Nucleation of superconductivity in a film in a reversing magnetic field

The linearized Ginzburg–Landau operator H = −∂²/∂x² + (−i∂/∂y − A(x))² acts in the continuum strip, with ∂ψ/∂x = 0 at x = 0 and ∂ψ/∂x = 0 at x = 2.5. The field B = A′ is 2 for 0 < x < 0.5 and −1 for 0.5 < x < 2.5, and A(0) = 0. Enclose E, the bottom of the spectrum.

Bounds are rounded outwards (lower ones down, upper ones up), and the least values of G and the parabolas' minima are rounded down. Gaps come from the printed numbers.

Here A = 2x and −x + 1.5 in turn. For ψ = e^(iky)f(x), the potential for f is (A − k)², with lowest level E(k).

From above, take f = 63 + 4x − 4x² on 0 < x < 2.5.
x | ∫f² | ∫f′² | ∫Af² | ∫A²f²
0 to 0.5 | 60803/30 | 8/3 | 61121/60 | 142913/210
0.5 to 2.5 | 103936/15 | 512/3 | 3072/5 | 78336/35
The best k is ⟨A⟩ ≈ 0.182349, with energy 0.019354 + 0.325900 − 0.033251, so E ≤ 0.313.

At k = 0.2, for any continuous F, expanding ∫(f′ + Ff)² ≥ 0 bounds E(k) by the least of G = F′ − F² + (A − 0.2)².
x | F | G | least
0 to 0.25 | 0.16x | 0.2 − 0.8x + 3.9744x² | 0.159
0.25 to 0.5 | 0.02 + 0.08x | 0.1196 − 0.8032x + 3.9936x² | 0.168
0.5 to 0.75 | 0.14 − 0.16x | 1.5104 − 2.5552x + 0.9744x² | 0.142
0.75 to 1 | −0.04 + 0.08x | 1.7684 − 2.5936x + 0.9936x² | 0.168
1 to 1.25 | −0.12 + 0.16x | 1.8356 − 2.5616x + 0.9744x² | 0.156
1.25 to 1.5 | −0.12 + 0.16x | 1.8356 − 2.5616x + 0.9744x² | 0.152
1.5 to 1.75 | −0.06 + 0.12x | 1.8064 − 2.5856x + 0.9856x² | 0.145
1.75 to 2 | 0.22 − 0.04x | 1.6016 − 2.5824x + 0.9984x² | 0.140
2 to 2.25 | 0.78 − 0.32x | 0.7616 − 2.1008x + 0.8976x² | 0.150
2.25 to 2.5 | 1.68 − 0.72x | −1.8524 − 0.1808x + 0.4816x² | 0.178
The boundary terms have the right sign, as F(0) = 0 ≥ 0 and F(2.5) = −0.12 ≤ 0, so E(0.2) ≥ 0.140, against an uncertified estimate of 0.306.

A ranges from −1 to 1, and beyond those k the potential only rises. In between, E(k) − k² is a minimum of functions linear in k, so it's concave and lies above its chords. Fine step potentials bound E(k) at each node:
k | E(k) ≥ | parabola below E back to the last node (rounded) | its minimum
−1 | 0.955 | – | –
−0.2 | 0.378 | k² + 0.4788k + 0.4338 | 0.376 at −0.24
0.1 | 0.311 | k² − 0.1233k + 0.3133 | 0.309 at 0.06
0.21 | 0.305 | k² − 0.3645k + 0.3375 | 0.304 at 0.18
0.3 | 0.309 | k² − 0.4656k + 0.3587 | 0.304 at 0.233
1 | 0.699 | k² − 0.7429k + 0.4419 | 0.303 at 0.37
The weakest stretch, 0.3 to 1, gives E ≥ 0.303.

Finite elements at k = 0.214 give E ≤ 0.30545. Adding nodes where the bound is weakest, with each E(k) bounded to five places:
nodes | weakest k | lower | gap/max abs(B) | seconds
2 | 0.06 | −0.18 | 0.24 | 0.06
4 | 0.33 | 0.256 | 0.025 | 0.1
7 | 0.18 | 0.30463 | 4.1e-4 | 0.2
9 | 0.22 | 0.30532 | 6.5e-5 | 0.2
With 9 nodes, the parabolas stay above the unrounded upper bound outside [0.18, 0.3], so any minimizing k lies there.

At k = 0.214, ⟨x⟩ ≈ 1.10, ⟨(A − k)²⟩ ≈ 0.279 and E″ ≈ 0.98, and the regions hold 0.2481 and 0.7519 of the state (uncertified).